A lower bound worked in full for H₂CCHBHNH₂ with B–C2 at 3.1 Å, (4e, 4o)

The model geometry is planar Cs, with these bond lengths in Å: C1–C2 1.33; B–C2 1.56; B–N 1.38; C1–H1 1.08; C1–H2 1.08; C2–H3 1.09; B–H4 1.17; N–H5 1.01; N–H6 1.01. Angles: B–C2–C1 125°, N–B–C2 119°, H3–C2–C1 117°, H1–C1–C2 123°, H2–C1–C2 121°, H4–B–C2 122°, H5–N–B 123°, H6–N–B 124°. Dihedrals: N–B–C2–C1 180°, B–C2–C1–H1 180°, H5–N–B–C2 0°. From there B–C2 is set to 3.1 Å, the pieces moving rigidly. H is the Coulomb Hamiltonian of 4 electrons in the 4 natural orbitals of a ¹A′ CASSCF/6-31G solution, with 13 inner orbitals (12 a′, 1 a″) kept full.

Orbitals (Cs labels; main atomic weights):
1 (a″): π(B–N); N 2p 81%, B 2p 18%
2 (a′): σ(B–C2); C2 2p 42%, B 2p 31%
3 (a′): σ*(B–C2); B 2p 36%, C2 2p 32%, B 2s 16%
4 (a″): π*(B–N); B 2p 60%, N 2p 17%, non-valence 23%

With E_pq = Σ_σ a†_pσ a_qσ, and leaving out the constant energy of the nuclei and inner orbitals, H = Σ h_pq E_pq + ½ Σ (pq|rs)(E_pq E_rs − δ_qr E_ps). The integrals below, rounded to whole millihartrees (mEh), define this finite model, whose lower bounds say nothing about the continuum. Those not related to them by permutation symmetry are zero.
h₁₁ = −1446, h₂₂ = −1109, h₃₃ = −1028, h₄₄ = −869, h₁₄ = 123, h₂₃ = 88
(11|11) = 564, (22|22) = 403, (33|33) = 414, (44|44) = 495, (11|22) = 214, (11|33) = 237, (11|44) = 498, (22|33) = 400, (22|44) = 245, (33|44) = 272
(12|12) = 3, (13|13) = 4, (14|14) = 135, (23|23) = 164, (24|24) = 10, (34|34) = 14
(11|14) = −151, (11|23) = −76, (12|13) = −3, (12|24) = 4, (12|34) = −5, (13|24) = −5, (13|34) = 6, (14|22) = 19, (14|23) = −10, (14|33) = 21, (14|44) = −108, (22|23) = 40, (23|33) = 18, (23|44) = −94, (24|34) = −12

Enclose its lowest singlet energy E by a trial state and a certificate short enough to check.

Energy bounds are rounded outwards (lower ones down, upper ones up), and floors on eigenvalues and the certificate's constant are rounded down. Gaps come from the printed energies.

The determinant Φ with occupations |2200⟩ has E₀ = 2h₁₁ + 2h₂₂ + (11|11) + (22|22) + 4(11|22) − 2(12|12) = −3293. These orthogonal functions have its spin:
E₃₂²Φ/2, with coupling to Φ (23|23) = 164, lies −2h₂₂ + 2h₃₃ − (22|22) + (33|33) − 4(11|22) + 4(11|33) + 2(12|12) − 2(13|13) = 263 above it
E₄₁²Φ/2, with coupling to Φ (14|14) = 135, lies −2h₁₁ + 2h₄₄ − (11|11) + (44|44) − 4(11|22) + 4(22|44) + 2(12|12) − 2(24|24) = 1195 above it
E₃₁²E₄₂²Φ/4, with coupling to Φ 0
On Φ and these, H − E₀ has the lower triangle [0; 164, 263; 135, 0, 1195; 0, 135, 164, 1468]. The coefficients 1, −0.48, −0.11, 0.05 give E ≤ −3293 − 116.6993/1.245 ≤ −3386.73. Full CI, which is numerically exact, gives E ≤ −3387.111, so the correlation energy E₀ − E is 94.111 mEh.

On 4 electrons, H is a sum over pairs of K = (h + h′)/3 + v, where h and h′ act on the pair's two electrons and v is their repulsion. A singlet has on average 3 singlet and 3 triplet pairs. Each costs at least K's lowest eigenvalue for its spin (the D condition). The normalized pair 11 has 2×(−1446)/3 + 564 = −400.0, and 12 has (−1446 − 1109)/3 + 214 ± 3. Here are K's blocks, as rounded lower triangles, each with a floor on its eigenvalues that was proved by exact elimination.
Singlet 11, 14, 22, 23, 33, 44: [−400.0; −155.6, −138.7; 3.0, 5.7, −336.3; −4.2, −10.0, 98.1, −148.3; 4.0, 8.5, 164.0, 66.9, −271.3; 135.0, −94.8, 10.0, −17.0, 14.0, −84.3] ≥ −491.6
Singlet 12, 13, 24, 34: [−634.7; −49.7, −583.7; 64.0, −15.0, −404.3; −15.0, 68.0, −76.7, −346.3] ≥ −677.3
Triplet 12, 13, 24, 34: [−640.7; −43.7, −591.7; −56.0, 5.0, −424.3; 5.0, −56.0, −52.7, −374.3] ≥ −678.4
Triplet 14: at least −408.7
Triplet 23: at least −476.4
So E ≥ −3×677.3 − 3×678.4 = −4067.1, a gap of 723% of the correlation energy.

Holes give the Q condition. The full shell has the Fock elements F₁₁ = −1446 + 564 + 2×214 − 3 + 2×237 − 4 + 2×498 − 135 = 874, F₂₂ = −1109 + 403 + 2×214 − 3 + 2×400 − 164 + 2×245 − 10 = 835, F₃₃ = −1028 + 414 + 2×237 − 4 + 2×400 − 164 + 2×272 − 14 = 1022, F₄₄ = −869 + 495 + 2×498 − 135 + 2×245 − 10 + 2×272 − 14 = 1497, F₁₄ = −66 and F₂₃ = −179, and the energy tr(h + F) = −224. Its 4 holes have −F for h and the same repulsion, and form 3 singlet and 3 triplet pairs.
Singlet 11, 14, 22, 23, 33, 44: [−18.7; −182.4, −157.3; 3.0, 5.7, −153.7; −4.2, −10.0, 140.9, −55.0; 4.0, 8.5, 164.0, 109.8, −267.3; 135.0, −121.6, 10.0, −17.0, 14.0, −503.0] ≥ −556.2
Singlet 12, 13, 24, 34: [−352.7; −19.3, −391.0; 45.0, −15.0, −522.3; −15.0, 49.0, −46.3, −553.7] ≥ −593.1
Triplet 12, 13, 24, 34: [−358.7; −13.3, −399.0; −37.0, 5.0, −542.3; 5.0, −37.0, −22.3, −581.7] ≥ −597.6
Triplet 14: at least −427.4
Triplet 23: −383.0
So E ≥ −224 − 3×593.1 − 3×597.6 = −3796.1, a gap of 435%.

Subtracting squares first does better. Let γ_pq = ⟨E_pq⟩ and Γ_pq,rs = Σ_στ ⟨a†_pσ a†_qτ a_sτ a_rσ⟩ = Γ_qp,sr = Γ_rs,pq in a real state, so that ⟨H⟩ = Σ h_pq γ_pq + ½ Σ (pr|qs) Γ_pq,rs. ‖B‖² is ⟨B†B⟩ summed over any spin components, P†_pq = a†_p↑a†_q↓ + a†_q↑a†_p↓ (one term if p = q), and σ_pq = a†_p σ a_q with Pauli's matrices.
s₁ = ‖P†₁₁ − 0.59P†₁₄ + 0.11P†₄₄‖² = 1.7083 − 1.3481γ₁₁ − 0.3602γ₄₄ + 1.3098γ₁₄ + 0.5Γ₁₁,₁₁ + 0.3481Γ₁₄,₁₄ + 0.3481Γ₁₄,₄₁ + 0.00605Γ₄₄,₄₄ − 1.18Γ₁₁,₁₄ + 0.11Γ₁₁,₄₄ − 0.1298Γ₁₄,₄₄
s₂ = ‖P†₂₂ + 0.49P†₂₃ + 0.47P†₃₃‖² = 1.7011 − 1.2401γ₂₂ − 0.461γ₃₃ − 1.4406γ₂₃ + 0.5Γ₂₂,₂₂ + 0.2401Γ₂₃,₂₃ + 0.2401Γ₂₃,₃₂ + 0.11045Γ₃₃,₃₃ + 0.98Γ₂₂,₂₃ + 0.47Γ₂₂,₃₃ + 0.4606Γ₂₃,₃₃
s₃ = ‖P†₁₄ + 0.58P†₁₁ + 0.08P†₄₄‖² = 2.3428 − 1.3364γ₁₁ − 1.0064γ₄₄ − 1.32γ₁₄ + 0.1682Γ₁₁,₁₁ + Γ₁₄,₁₄ + Γ₁₄,₄₁ + 0.0032Γ₄₄,₄₄ + 1.16Γ₁₁,₁₄ + 0.0464Γ₁₁,₄₄ + 0.16Γ₁₄,₄₄
s₄ = ‖σ₁₄ − 0.12σ₄₁‖² = 0.0432γ₁₁ + 3γ₄₄ − 2.0288Γ₁₄,₁₄ − 1.0144Γ₁₄,₄₁ + 0.72Γ₁₁,₄₄
s₅ = ‖E₁₄ + 0.12E₄₁ − 0.04E₂₃ − 0.04E₃₂‖² = 0.0144γ₁₁ + 0.0016γ₂₂ + 0.0016γ₃₃ + γ₄₄ + 1.0144Γ₁₄,₄₁ + 0.0032Γ₂₃,₃₂ + 0.24Γ₁₁,₄₄ − 0.0896Γ₁₂,₄₃ − 0.0896Γ₁₃,₄₂ + 0.0032Γ₂₂,₃₃
s₆ = ‖E₁₃ − 0.87E₁₂‖² = 0.7569γ₂₂ + γ₃₃ − 1.74γ₂₃ + 0.7569Γ₁₂,₂₁ + Γ₁₃,₃₁ − 1.74Γ₁₂,₃₁
s₇ = ‖E₁₂ + 0.87E₁₃‖² = γ₂₂ + 0.7569γ₃₃ + 1.74γ₂₃ + Γ₁₂,₂₁ + 0.7569Γ₁₃,₃₁ + 1.74Γ₁₂,₃₁

In ⟨H⟩ − 306.9s₁ − 187s₂ − 46s₃ − 52.7s₄ − 124s₅ − 5.8s₆ − 3.6s₇, these coefficients change:
constant: −1.7083×306.9 − 1.7011×187 − 2.3428×46 ≥ −950.16
γ₁₁: −1446 + 1.3481×306.9 + 1.3364×46 − 0.0432×52.7 − 0.0144×124 ≈ −974.86
γ₂₂: −1109 + 1.2401×187 − 0.0016×124 − 0.7569×5.8 − 3.6 ≈ −885.29
γ₃₃: −1028 + 0.461×187 − 0.0016×124 − 5.8 − 0.7569×3.6 ≈ −950.52
γ₄₄: −869 + 0.3602×306.9 + 1.0064×46 − 3×52.7 − 124 ≈ −994.26
γ₁₄: 246 − 1.3098×306.9 + 1.32×46 ≈ −95.26
γ₂₃: 176 + 1.4406×187 + 1.74×5.8 − 1.74×3.6 ≈ 449.22
Γ₁₁,₁₁: 282 − 0.5×306.9 − 0.1682×46 ≈ 120.81
Γ₁₂,₂₁: 3 − 0.7569×5.8 − 3.6 ≈ −4.99
Γ₁₃,₃₁: 4 − 5.8 − 0.7569×3.6 ≈ −4.52
Γ₁₄,₁₄: 498 − 0.3481×306.9 − 46 + 2.0288×52.7 ≈ 452.09
Γ₁₄,₄₁: 135 − 0.3481×306.9 − 46 + 1.0144×52.7 − 1.0144×124 ≈ −90.16
Γ₂₂,₂₂: 201.5 − 0.5×187 = 108
Γ₂₃,₂₃: 400 − 0.2401×187 ≈ 355.1
Γ₂₃,₃₂: 164 − 0.2401×187 − 0.0032×124 ≈ 118.7
Γ₃₃,₃₃: 207 − 0.11045×187 ≈ 186.35
Γ₄₄,₄₄: 247.5 − 0.00605×306.9 − 0.0032×46 ≈ 245.5
Γ₁₁,₁₄: −302 + 1.18×306.9 − 1.16×46 ≈ 6.78
Γ₁₁,₄₄: 135 − 0.11×306.9 − 0.0464×46 − 0.72×52.7 − 0.24×124 ≈ 31.4
Γ₁₂,₃₁: −6 + 1.74×5.8 − 1.74×3.6 ≈ −2.17
Γ₁₂,₄₃: −20 + 0.0896×124 ≈ −8.89
Γ₁₃,₄₂: −20 + 0.0896×124 ≈ −8.89
Γ₁₄,₄₄: −216 + 0.1298×306.9 − 0.16×46 ≈ −183.52
Γ₂₂,₂₃: 80 − 0.98×187 = −103.26
Γ₂₂,₃₃: 164 − 0.47×187 − 0.0032×124 ≈ 75.71
Γ₂₃,₃₃: 36 − 0.4606×187 ≈ −50.13
Sharing each, unrounded, among its equal moments gives new integrals, and a new K.
Singlet 11, 14, 22, 23, 33, 44: [−408.28; −17.66, −294.44; 3.00, 5.66, −374.19; −4.24, −10.00, 32.87, −138.13; 4.00, 8.49, 75.71, 70.43, −260.99; 31.40, −152.22, 10.00, −16.97, 14.00, −171.85] ≥ −412.88
Singlet 12, 13, 24, 34: [−411.04; −2.22, −409.32; 7.12, −9.44, −371.52; −9.44, 11.12, −31.13, −362.26] ≥ −412.88
Triplet 12, 13, 24, 34: [−401.06; −0.04, −400.27; 0.88, −0.56, −391.52; −0.56, 0.88, −7.13, −390.26] ≥ −401.15
Triplet 14: at least −114.13
Triplet 23: at least −375.54
So E ≥ −950.16 − 3×412.88 − 3×401.15 = −3392.25, a gap of 5.5%, and with the short trial state −3392.25 ≤ E ≤ −3386.73.

What each square buys, with the weights optimized afresh each time:
square | E ≥ with those up to it | E ≥ with all but it
s₁ | −3682 | −3779
s₂ | −3454.5 | −3627
s₃ | −3419.0 | −3425.5
s₄ | −3399.9 | −3399.3
s₅ | −3397.3 | −3397.0
s₆ | −3396.0 | −3397.3
s₇ | −3392.1 | −3396.0

A semidefinite program over all squares of aa, a†a† and a†a (DQG) certifies −3387.581 (a gap of 0.50%, in 0.04 s). Adding T1 and T2′, the sums of two squares of cubic operators whose three-electron terms cancel, gives −3387.113 (within 0.002 mEh).